Is there a gap in a four-state chain with the moves 01 ↔ 23, 02 ↔ 20 and 13 ↔ 31?

Each site of an infinite chain has the states |0⟩, |1⟩, |2⟩, |3⟩, and H = Σhᵢ, where hᵢ acts on 2 consecutive sites as P₁ + P₂ + P₃, with orthogonal projectors on
P₁: |01⟩ + |23⟩
P₂: |02⟩ − 2|20⟩
P₃: |13⟩ − 2|31⟩
Bound Δ, the infimum of the positive spectrum over all finite defects and domain walls between zero-energy states.

All bounds are rounded outwards (lower ones down, upper ones up). The percentage after “at least” comes from the printed bounds, and is rounded down.

The moves conserve the counts N(1) + N(2) and N(1) + N(3). Up to period 3, the repeating patterns on which no term acts are 0, 1, 2, 3, 03, 12, 003, 033, 112 and 122.

Upper bounds. H maps a finite defect in such patterns only to other shapes and positions of it, and any positive level among these is at least Δ (z is the Bloch phase per step, tried at ±1). A search of hundreds of defects for low levels gave these examples:
- …111 01 000… and …111 23 000… form a closed class, which stays in place. On it 2H = [[1,1], [1,1]]. Here there is 1 zero mode, and the next level is 1.
- …111 001 000…, …111 023 000… and …111 203 000… form a closed class, which stays in place. On it 10H = [[5,5,0], [5,7,−4], [0,−4,8]]. Here there is 1 zero mode, and the next level is (10 − √10)/10 ≤ 0.6838.
- …000 2 000… only hops, in steps of 1. On it 5H = 5 − 2z − 2z⁻¹. At z = 1 this is 1/5.
- …111 022 111… reaches more than 1000 shapes. Keeping 3, 10, 40, 200, 1000 of them, always adding the narrowest neighbour (widths up to 3, 10, 40, 200, 1000), and minimizing ⟨H²⟩/⟨H⟩, which ignores zero modes, gives Δ ≤ 0.252, 0.00947, 0.00946, 0.00946, 0.00946.

On 3 sites, h₁+h₂ splits the strings on which it acts into connected classes:
001 023 203 (and 1 more with this spectrum): [[5,5,0], [5,7,−4], [0,−4,8]]/10, characteristic polynomial x(10x² − 20x + 9), eigenvalues 0, (10 − √10)/10, (10 + √10)/10
002 020 200 (and 3 more with this spectrum): [[1,−2,0], [−2,5,−2], [0,−2,4]]/5, eigenvalues 0, 3/5, 7/5
010 230 (and 7 more with this spectrum): [[1,1], [1,1]]/2, eigenvalues 0, 1
011 213 231 (and 1 more with this spectrum): [[5,0,5], [0,2,−4], [5,−4,13]]/10, characteristic polynomial x(5x² − 10x + 3), eigenvalues 0, (5 − √10)/5, (5 + √10)/5

Lower bounds. Let εₘ be the least nonzero level of m consecutive terms with open ends. Terms more than 1 apart commute, so their products are ≥ 0, and ‖h‖ ≤ 1. Squaring the block and adding its translates, as Knabe did, then gives Δ ≥ (mεₘ − 1)/(m − 1), which no length below makes positive. A semidefinite program also looks for a γ for which H² − γH splits into positive m-term pieces and positive distant products, so Δ ≥ γ.
m | largest matrix | εₘ ≥ | in the class of | unknowns in the program | γ | seconds
2 | 3 | 0.3675 | 011 | 3 | none | 0.01
3 | 6 | 0.1055 | 0211 | 32 | none | 0.06
4 | 10 | 0.0577 | 02111 | 251 | none | 0.2
5 | 20 | 0.0202 | 022111 | 1748 | none | 2
6 | 35 | 0.0120 | 0221111 | – | not run | 0.6

So Δ ≤ 0.00946, and none of these lower bounds is positive. The level ε₆ exceeds Δ by at least 26%.